The lowest band of a two-dimensional electron in a reversing magnetic field

H = −∂²/∂x² + (−i∂/∂y − A(x))² acts in the continuum plane. The field B = A′ is 1 for x < 0, −0.5 for 0 < x < 0.5 and 1 for x > 0.5, and A(0) = 0. Enclose E, the bottom of the spectrum.

Bounds are rounded outwards (lower ones down, upper ones up), and the least values of G and the parabolas' minima are rounded down. Gaps come from the printed numbers.

Here A = x, −½x and x − 0.75 in turn. For ψ = e^(iky)f(x), the potential for f is (A − k)², with lowest level E(k). The commutator of the two velocities gives H ≥ B ≥ −0.5. Keeping some kinetic energy, H ≥ −0.36∂²/∂x² + 0.8B, a potential with steps 0.8, −0.4 and 0.8 whose spectrum starts above 0.602.

From above, take f = 25 − 4x² on −2.5 < x < 2.5, and 0 elsewhere.
x | ∫f² | ∫f′² | ∫Af² | ∫A²f²
−2.5 to 0 | 2500/3 | 1000/3 | −15625/24 | 15625/21
0 to 0.5 | 4564/15 | 8/3 | −1801/48 | 521/84
0.5 to 2.5 | 7936/15 | 992/3 | 896/5 | 16048/105
The best k is ⟨A⟩ ≈ −0.3056, with energy 0.4000 + 0.5419 − 0.0934, so E ≤ 0.849.

At k = −0.1, for any continuous F, expanding ∫(f′ + Ff)² ≥ 0 bounds E(k) by the least of G = F′ − F² + (A + 0.1)².
x | F | G | least
below −1 | −0.12 + 0.9x | 0.8956 + 0.416x + 0.19x² | 0.667
−1 to −0.75 | −0.14 + 0.88x | 0.8704 + 0.4464x + 0.2256x² | 0.649
−0.75 to −0.5 | −0.14 + 0.88x | 0.8704 + 0.4464x + 0.2256x² | 0.662
−0.5 to −0.25 | −0.16 + 0.84x | 0.8244 + 0.4688x + 0.2944x² | 0.663
−0.25 to 0 | −0.18 + 0.76x | 0.7376 + 0.4736x + 0.4224x² | 0.645
0 to 0.25 | −0.18 + 0.68x | 0.6576 + 0.1448x − 0.2124x² | 0.657
0.25 to 0.5 | −0.17 + 0.64x | 0.6211 + 0.1176x − 0.1596x² | 0.640
0.5 to 0.75 | −0.23 + 0.76x | 1.1296 − 0.9504x + 0.4224x² | 0.654
0.75 to 1 | −0.26 + 0.8x | 1.1549 − 0.884x + 0.36x² | 0.630
1 to 1.25 | −0.3 + 0.84x | 1.1725 − 0.796x + 0.2944x² | 0.637
1.25 to 1.5 | −0.3 + 0.84x | 1.1725 − 0.796x + 0.2944x² | 0.634
above 1.5 | −0.39 + 0.9x | 1.1704 − 0.598x + 0.19x² | 0.699
So E(−0.1) ≥ 0.630, against an uncertified estimate of 0.676.

Outside −2.75 ≤ k ≤ 2.5, |A − k| ≥ 2.5 for 0 ≤ x ≤ 0.5. Any zero of A − k then has 2.5 magnetic lengths of uniform field on each side. Cut out with Neumann ends, that oscillator starts above 0.98|B|, and the potential is higher everywhere else, so E(k) ≥ 0.98. In between, E(k) − k² is a minimum of functions linear in k, so it's concave and lies above its chords. Fine step potentials bound E(k) at each node:
k | E(k) ≥ | parabola below E back to the last node (rounded) | its minimum
−2.75 | 0.999 | – | –
−2 | 0.995 | k² + 4.7447k + 6.4843 | 0.856 at −2.37
−1.3 | 0.942 | k² + 3.2243k + 3.4436 | 0.844 at −1.61
−0.8 | 0.811 | k² + 1.8380k + 1.6414 | 0.796 at −0.92
−0.5 | 0.723 | k² + 1.0067k + 0.9763 | 0.722 at −0.50
−0.27 | 0.683 | k² + 0.5961k + 0.7710 | 0.682 at −0.30
−0.2 | 0.677 | k² + 0.3843k + 0.7139 | 0.677 at −0.2
−0.11 | 0.675 | k² + 0.2878k + 0.6946 | 0.673 at −0.144
0 | 0.681 | k² + 0.1645k + 0.6810 | 0.674 at −0.08
0.1 | 0.693 | k² + 0.0200k + 0.6810 | 0.681 at 0
0.5 | 0.795 | k² − 0.3450k + 0.7175 | 0.687 at 0.17
1.2 | 0.964 | k² − 1.4586k + 1.2743 | 0.742 at 0.73
1.8 | 0.996 | k² − 2.9467k + 3.0600 | 0.889 at 1.47
2.5 | 0.999 | k² − 4.295714k + 5.488286 | 0.874 at 2.15
The weakest stretch, −0.2 to −0.11, gives E ≥ 0.673.

Finite elements at k = −0.125 give E ≤ 0.675450. Adding nodes where the bound is weakest, with each E(k) bounded to five places:
nodes | weakest k | lower | gap/max abs(B) | seconds
2 | −0.13 | −5.9 | 6.6 | 0.9
4 | 1.19 | −0.8 | 1.5 | 1
7 | 0.48 | 0.44 | 0.24 | 2
11 | 0.14 | 0.662 | 0.013 | 4
16 | −0.13 | 0.67525 | 2.0e-4 | 5
18 | −0.13 | 0.675376 | 7.4e-5 | 5
With 18 nodes, the parabolas stay above the unrounded upper bound outside [−0.14, −0.11], so any minimizing k lies there.

At k = −0.125, ⟨x⟩ ≈ 0.25, ⟨(A − k)²⟩ ≈ 0.277 and E″ ≈ 0.73, and the regions hold 0.37933, 0.24134 and 0.37933 of the state (uncertified). The band dips at least 0.324 below the bulk Landau level 1.